Densest packings on the triangular bilayer that avoid given separations

The infinite triangular bilayer consists of the integer points (x, y, z) with z = 0 or 1, with metric R² = x² + xy + y² + z². Each site has an occupation n = 0 or 1. Pairs fall into symmetry classes, and no two particles may form a pair of an excluded class.

class | R² | example | pairs per site
1 | 1 | (0,0,0) to (1,0,0), Δz = 0 | 3
1′ | 1 | (0,0,0) to (0,0,1), Δz = ±1 | 1/2
2 | 2 | (0,0,0) to (1,0,1) | 3
3 | 3 | (0,0,0) to (1,1,0) | 3
4 | 4 | (0,0,0) to (2,0,0), Δz = 0 | 3
4′ | 4 | (0,0,0) to (1,1,1), Δz = ±1 | 3
5 | 5 | (0,0,0) to (2,0,1) | 3
6 | 7 | (0,0,0) to (2,1,0) | 6

Bound the greatest density θ of this hard-core gas, over all configurations, when the excluded classes are {1, 1′, 2, 3, 4}, {1, 1′, 2, 3, 4, 4′}, {1, 1′, 2, 3, 4, 4′, 5} or {1, 1′, 2, 3, 4, 4′, 5, 6}.

An inequality that holds in every state of a small cluster can be averaged over all the cluster's symmetry images. That makes it a linear constraint on θ = ⟨n⟩ in any configuration, periodic or not. Below, a, b, c, … are the values on a cluster's sites, in order, and brackets give the classes of their pairs.

Excluding {1, 1′, 2, 3, 4}.
On the pair a (0,0,0), b (1,0,0) [excluded], ⟨(1−a)(1−b)⟩ = 1 − 2θ ≥ 0. Hence θ ≤ 1/2.
On the equilateral triangle a (0,0,0), b (1,0,0), c (0,1,0) [all pairs excluded], only one particle fits, so 1 − 3θ ≥ 0. Hence θ ≤ 1/3.
On a (0,−1,0), b (1,−1,0), c (−1,0,0), d (0,0,0), e (1,0,0), f (−1,1,0), g (0,1,0), k (0,0,1) [all pairs excluded], only one particle fits, so 1 − 8θ ≥ 0. Hence θ ≤ 1/8.
With particles only where 2x − y + 4z ≡ 0 mod 8 (16-site cell), θ = 1/8 is attained.

Excluding {1, 1′, 2, 3, 4, 4′}.
On a (1,−1,0), b (2,−1,0), c (0,0,0), d (1,0,0), e (2,0,0), f (3,0,0), g (0,1,0), k (1,1,0), l (2,1,0), m (0,2,0), o (1,2,0), p (1,−1,1), r (2,−1,1), s (0,0,1), t (1,0,1), u (2,0,1), v (3,0,1), w (0,1,1), β (1,1,1), γ (2,1,1), ζ (0,2,1), η (1,2,1), add these lines, whose means follow the arrows:
  −(a + b + d + e + g + k + p + r + t + u + w + β) → −12θ
  aβ + bw + gr + kp − (cζ + fη + ms + ov) → 0, in a further class 5, with R² = 5
  af + pv − (cl + sγ) → 0, in a further class 6, with R² = 7
  av + fp − (cγ + ls) → 0, in a further class 7, with R² = 8
Over 107 allowed states the least sum is −1, so 1 − 12θ ≥ 0. Hence θ ≤ 1/12.
With particles only at (0,0,0), (0,2,1), with periods (2,2,0), (−2,4,0) (24-site cell), θ = 1/12 is attained.

Excluding {1, 1′, 2, 3, 4, 4′, 5}.
On a (1,0,0), b (2,0,0), c (0,1,0), d (1,1,0), e (2,1,0), f (0,2,0), g (1,2,0), k (1,0,1), l (2,0,1), m (0,1,1), o (1,1,1), p (2,1,1), r (0,2,1), s (1,2,1) [all pairs excluded], only one particle fits, so 1 − 14θ ≥ 0. Hence θ ≤ 1/14.
With particles only at (0,0,0), with periods (3,−1,0), (1,2,0) (14-site cell), θ = 1/14 is attained.

Excluding {1, 1′, 2, 3, 4, 4′, 5, 6}.
On a (1,−1,0), b (2,−1,0), c (0,0,0), d (1,0,0), e (2,0,0), f (−1,1,0), g (0,1,0), k (1,1,0), l (2,1,0), m (0,2,0), o (1,2,0), p (1,−1,1), r (2,−1,1), s (0,0,1), t (1,0,1), u (2,0,1), v (0,1,1), w (1,1,1), β (2,1,1), γ (−1,2,1), ζ (0,2,1), η (1,2,1), add:
  −(b + c + d + e + g + k + m + o + p + s + t + u + v + w + β + ζ) → −16θ
  bζ + cβ + mp + os − (aγ + fr + fη + lγ) → 0, in class 7
  op − aη → 0, in a further class 9, with R² = 10
Over 49 allowed states the least sum is −1, so 1 − 16θ ≥ 0. Hence θ ≤ 1/16.
With particles only at (0,0,0), (1,5,1), with periods (2,2,0), (4,−4,0) (32-site cell), θ = 1/16 is attained.

excluded classes | sites in the largest cluster that the bound uses | upper bound | packing's density | gap relative to that density
{1, 1′, 2, 3, 4} | 8 | 1/8 | 1/8 | 0
{1, 1′, 2, 3, 4, 4′} | 22 | 1/12 | 1/12 | 0
{1, 1′, 2, 3, 4, 4′, 5} | 14 | 1/14 | 1/14 | 0
{1, 1′, 2, 3, 4, 4′, 5, 6} | 22 | 1/16 | 1/16 | 0